At which order in the interaction does each density-matrix bound fail? HMgAsH₂, (6e, 7o)

The model geometry is Cs, with these bond lengths in Å: Mg–As 2.56; Mg–H1 1.72; As–H2, As–H3 1.52. Angles: As–Mg–H1 180°, H2–As–Mg 88°, H2–As–H3 92°. H is the Coulomb Hamiltonian of 6 electrons in the 7 active orbitals of a ¹A′ CASSCF/cc-pVDZ solution, with 21 inner orbitals (16 a′, 5 a″) kept full. The orbitals listed are the canonical Hartree–Fock orbitals of this H. This finite model is defined by its integrals in double precision, and its lower bounds say nothing about the continuum.

Orbitals (Cs labels; main atomic weights; outer means beyond the valence shells):
1 (a″): σ(As–H); H2/H3 1s 54%, As 4p 44%
2 (a′): σ(Mg–As, As–H); As 4p 61%, H2/H3 1s 21%
3 (a′): σ(Mg–As); As 4p 77%, As 4s 10%
4 (a″): σ*(As–H); As 4p 53%, H2/H3 1s 41%
5 (a′): σ*(Mg–As, As–H); As 4p 30%, H2/H3 1s 25%, Mg 3p 12%, non-valence 18%
6 (a′): outer
7 (a″): outer As d

The determinant Φ with occupations |2220000⟩ lies at −2435.5152 hartree. E is H's lowest singlet eigenvalue, in millihartree (mEh) from there, and −E will be called the correlation energy. Now let F be Φ's Fock operator and H(λ) = F + λ(H − F), with integrals again in double precision. E(λ) is its lowest singlet eigenvalue minus ⟨Φ|H(λ)|Φ⟩. How do the lower bounds on E(λ)/λ² depend on λ?

Energy bounds are rounded outwards (lower ones down, upper ones up). The gaps and percentages that follow come from the printed numbers.

⟨H⟩ is linear in the one- and two-electron density matrices (the moments), so its minimum under conditions that every state obeys is a lower bound, here certified in interval arithmetic. The minimizing moments are called the optimum. With annihilators a, occupations n = a†a and their total N, ⟨B†B⟩ ≥ 0 for any linear combination B of monomials aa (D), a†a† (Q) or a†a (G). For aaa (T1) or a†aa (T2), the three-electron terms cancel in ⟨B†B + BB†⟩ ≥ 0. The moments are spin-invariant, and obey the sum rules ⟨X(N − 6)⟩ = ⟨XS_z⟩ = 0 for X = 1 or a†a.

The orbital energies are −477, −395, −331, 268, 309, 462, 470 mEh. As λ → 0, E/λ² tends to the MP2 energy. In it, moving electrons i,j → a,b gives −c(x² + y² − xy)/Δ, with the repulsion integrals x = (i,a|j,b) and y = (i,b|j,a), the rise Δ in orbital energies, and c = 1, 2 or 4 orderings of the indices. The largest terms are:
2,3 → 5,6: (2,5|3,6) = 20 and (2,6|3,5) = −31, so −4×(20² + 31² + 20×31)/1497 = −5.3
1,3 → 5,7: (1,5|3,7) = 12 and (1,7|3,5) = −34, so −4×(12² + 34² + 12×34)/1587 = −4.3
1,2 → 4,5: (1,4|2,5) = −38 and (1,5|2,4) = −39, so −4×(38² + 39² − 38×39)/1449 = −4.1
3,3 → 5,5: (3,5|3,5) = 71, so −71²/1280 = −3.9
2,3 → 4,7: (2,4|3,7) = −40 and (2,7|3,4) = −8, so −4×(40² + 8² − 40×8)/1464 = −3.7
1,1 → 4,4: (1,4|1,4) = 71, so −71²/1490 = −3.4
2,2 → 4,4: (2,4|2,4) = 66, so −66²/1326 = −3.3
From unrounded integrals, all terms add up to −42.57 (uncertified).

Bounds on E/λ², from above by the numerically exact full-CI state Ψ, with each gap as a share of that correlation energy. Pauli caps each spin orbital at one electron, and – was not solved.
λ | weight of Φ | upper | D+Pauli | DQ | DG | DQG | DQG+T1 | DQG+T1+T2
1/32 | 0.99997 | −42.865 | −8743 (20297%) | −175.0 (308%) | −51.04 (19%) | −49.56 (16%) | −44.273 (3.3%) | –
1/16 | 0.99989 | −43.160 | −4495 (10315%) | −176.2 (308%) | −51.41 (19%) | −49.91 (16%) | −44.575 (3.3%) | –
1/8 | 0.9995 | −43.7646 | −2374 (5324%) | −178.8 (309%) | −52.19 (19%) | −50.63 (16%) | −45.197 (3.3%) | −43.7652 (0.0014%)
1/4 | 0.9980 | −45.0334 | −1319 (2829%) | −184.5 (310%) | −53.85 (20%) | −52.16 (16%) | −46.516 (3.3%) | −45.0365 (0.0069%)
1/2 | 0.9909 | −47.8490 | −805 (1582%) | −198.4 (315%) | −57.66 (21%) | −55.66 (16%) | −49.499 (3.4%) | −47.8685 (0.041%)
1 | 0.951 | −55.0144 | −573 (942%) | −240.8 (338%) | −67.98 (24%) | −65.19 (18%) | −57.51 (4.5%) | −55.1809 (0.30%)
2 | 0.585 | −82.01 | −477 (482%) | −359 (338%) | −111.6 (36%) | −108.5 (32%) | −94.03 (15%) | −85.05 (3.7%)
−1/2 | 0.9942 | −38.4550 | −1345 (3398%) | −158.8 (313%) | −45.62 (19%) | −44.53 (16%) | −39.853 (3.6%) | −38.4620 (0.018%)
−1 | 0.981 | −35.1111 | −809 (2204%) | −149.2 (325%) | −41.76 (19%) | −40.93 (17%) | −36.628 (4.3%) | −35.1428 (0.090%)
seconds at λ = 1 | – | – | 0.03 | 0.04 | 0.07 | 0.09 | 0.2 | 1.3

If a gap in E goes as λᵖ, then doubling λ multiplies the gap in E/λ² by 2ᵖ⁻².
conditions | λ | p
D+Pauli | 1/32 to 1/16 | 2 + log₂(4451.84/8700.135) = 1.0
DQ | 1/32 to 1/16 | 2 + log₂(133.04/132.135) = 2.0
DG | 1/32 to 1/16 | 2 + log₂(8.25/8.175) = 2.0
DQG | 1/32 to 1/16 | 2 + log₂(6.75/6.695) = 2.0
DQG+T1 | 1/32 to 1/16 | 2 + log₂(1.415/1.408) = 2.0
DQG+T1+T2 | 1/4 to 1/2 | 2 + log₂(0.0195/0.0031) = 4.7
To judge by these couplings: D+Pauli fails already at first order; DQ, DG, DQG and DQG+T1 get the second-order (MP2) term wrong; DQG+T1+T2 has an error that falls much faster than λ².

An eigenvalue is the least value of a condition's mean square over B with coefficients of norm 1. These are uncertified, like the moments below (– if above −10⁻⁵).
λ | 1/8 | 1/4 | 1/2 | 1 | 2 | −1/2 | −1
G at the DQ optimum | −0.0073 | −0.030 | −0.13 | −0.51 | −1.4 | −0.083 | −0.25
T1 at the DQG optimum | −0.00007 | −0.00032 | −0.0016 | −0.0099 | −0.096 | −0.00079 | −0.0024
T2 at the DQG optimum | −0.00011 | −0.00046 | −0.0022 | −0.015 | −0.13 | −0.0012 | −0.0038

At λ = 1/4, the DQ optimum violates G, for example on orbitals 1 [σ(As–H)] and 3 [σ(Mg–As)]. Take B₁ = a†₃↓a₁↓ and B₂ = a†₁↑a₃↑.
rounded mean of | Ψ | DQ
B₁†B₁ = n₁↓(1−n₃↓) = n₁↓ − n₁↓n₃↓ | 0.0007 | −0.0006
B₂†B₂ = (1−n₁↑)n₃↑ = n₃↑ − n₁↑n₃↑ | 0.0004 | −0.0006
B₁†B₂ = a†₁↓a₃↓a†₁↑a₃↑ = a†₁↑a†₁↓a₃↓a₃↑ | 0.0002 | 0.0025
The last column's −0.0006 for B₁ is already impossible, and the cross term makes it worse. For B = B₁ − B₂, ⟨B†B⟩ = −0.0006 − 0.0006 − 2×0.0025 = −0.0062, against 0.0007 in Ψ.

At λ = 1/4, the DQG optimum violates T1, for example on orbitals 1 [σ(As–H)], 2 [σ(Mg–As, As–H)] and 4 [σ*(As–H)]. For B = a₄↑a₂↑a₁↑ (braces are anticommutators), {B†, B} = n₁↑n₂↑n₄↑ + (1−n₁↑)(1−n₂↑)(1−n₄↑) = 1 − n₁↑ − n₂↑ − n₄↑ + n₁↑n₂↑ + n₁↑n₄↑ + n₂↑n₄↑ has the mean 0.00004 in Ψ, but −0.00010 in that optimum.

At λ = 1/4, the DQG optimum violates T2, for example on orbitals 1 [σ(As–H)], 3 [σ(Mg–As)] and 4 [σ*(As–H)]. Take B₁ = a†₃↓a₄↑a₁↓ and B₂ = a†₃↑a₄↑a₁↑.
rounded mean of | Ψ | DQG
{B₁†, B₁} = n₁↓(1−n₃↓)n₄↑ + (1−n₁↓)n₃↓(1−n₄↑) = n₃↓ − n₁↓n₃↓ + n₁↓n₄↑ − n₃↓n₄↑ | 0.00034 | 0.00005
{B₂†, B₂} = n₁↑(1−n₃↑)n₄↑ + (1−n₁↑)n₃↑(1−n₄↑) | 0.00026 | −0.00001
{B₁†, B₂} = −[n₄↑ + (1−n₄↑)]a†₁↓a†₃↑a₃↓a₁↑ = −a†₁↓a†₃↑a₃↓a₁↑ | −0.00002 | −0.00009
The last column's −0.00001 for B₂ is already impossible, and the cross term makes it worse. For B = B₁ + B₂, ⟨B†B + BB†⟩ = 0.00005 − 0.00001 − 2×0.00009 = −0.00014, against 0.00056 in Ψ.

At λ = 2, the DQ optimum violates G, for example on orbitals 1 [σ(As–H)], 2 [σ(Mg–As, As–H)], 3 [σ(Mg–As)] and 4 [σ*(As–H)]. Take B₁ = a†₃↓a₁↓ and B₂ = a†₂↑a₄↑.
rounded mean of | Ψ | DQ
B₁†B₁ = n₁↓(1−n₃↓) = n₁↓ − n₁↓n₃↓ | 0.108 | 0.024
B₂†B₂ = (1−n₂↑)n₄↑ = n₄↑ − n₂↑n₄↑ | 0.105 | 0.007
B₁†B₂ = a†₁↓a₃↓a†₂↑a₄↑ = a†₁↓a†₂↑a₄↑a₃↓ | −0.012 | −0.342
In the last column the cross term's size exceeds the Cauchy–Schwarz limit √(0.024×0.007) = 0.013. For B = B₁ + B₂, ⟨B†B⟩ = 0.024 + 0.007 − 2×0.342 = −0.653, against 0.189 in Ψ.

At λ = −1, the DG optimum violates Q, for example on orbitals 1 [σ(As–H)], 2 [σ(Mg–As, As–H)] and 4 [σ*(As–H)]. Take B₁ = a†₄↑a†₄↓, B₂ = a†₂↑a†₂↓ and B₃ = a†₁↑a†₁↓.
rounded mean of | Ψ | DG
B₁†B₁ = (1−n₄↑)(1−n₄↓) = 1 − n₄↑ − n₄↓ + n₄↑n₄↓ | 0.9922 | 0.9930
B₂†B₂ = (1−n₂↑)(1−n₂↓) = 1 − n₂↑ − n₂↓ + n₂↑n₂↓ | 0.0026 | 0.0044
B₃†B₃ = (1−n₁↑)(1−n₁↓) = 1 − n₁↑ − n₁↓ + n₁↑n₁↓ | 0.0023 | 0.0044
B₁†B₂ = a₄↓a₄↑a†₂↑a†₂↓ = a†₂↑a†₂↓a₄↓a₄↑ | 0.0371 | 0.0425
B₁†B₃ = a₄↓a₄↑a†₁↑a†₁↓ = a†₁↑a†₁↓a₄↓a₄↑ | 0.0377 | 0.0587
B₂†B₃ = a₂↓a₂↑a†₁↑a†₁↓ = a†₁↑a†₁↓a₂↓a₂↑ | 0.0021 | 0.0000
For B = B₁ − 7B₂ − 9B₃, the last column gives ⟨B†B⟩ = 0.9930 + 49×0.0044 + 81×0.0044 − 14×0.0425 − 18×0.0587 + 126×0.0000 = −0.0866, against 0.3725 in Ψ.

The DQ gap is 14 times the DG gap with repulsion (λ = 1), and 17 times it with attraction (λ = −1).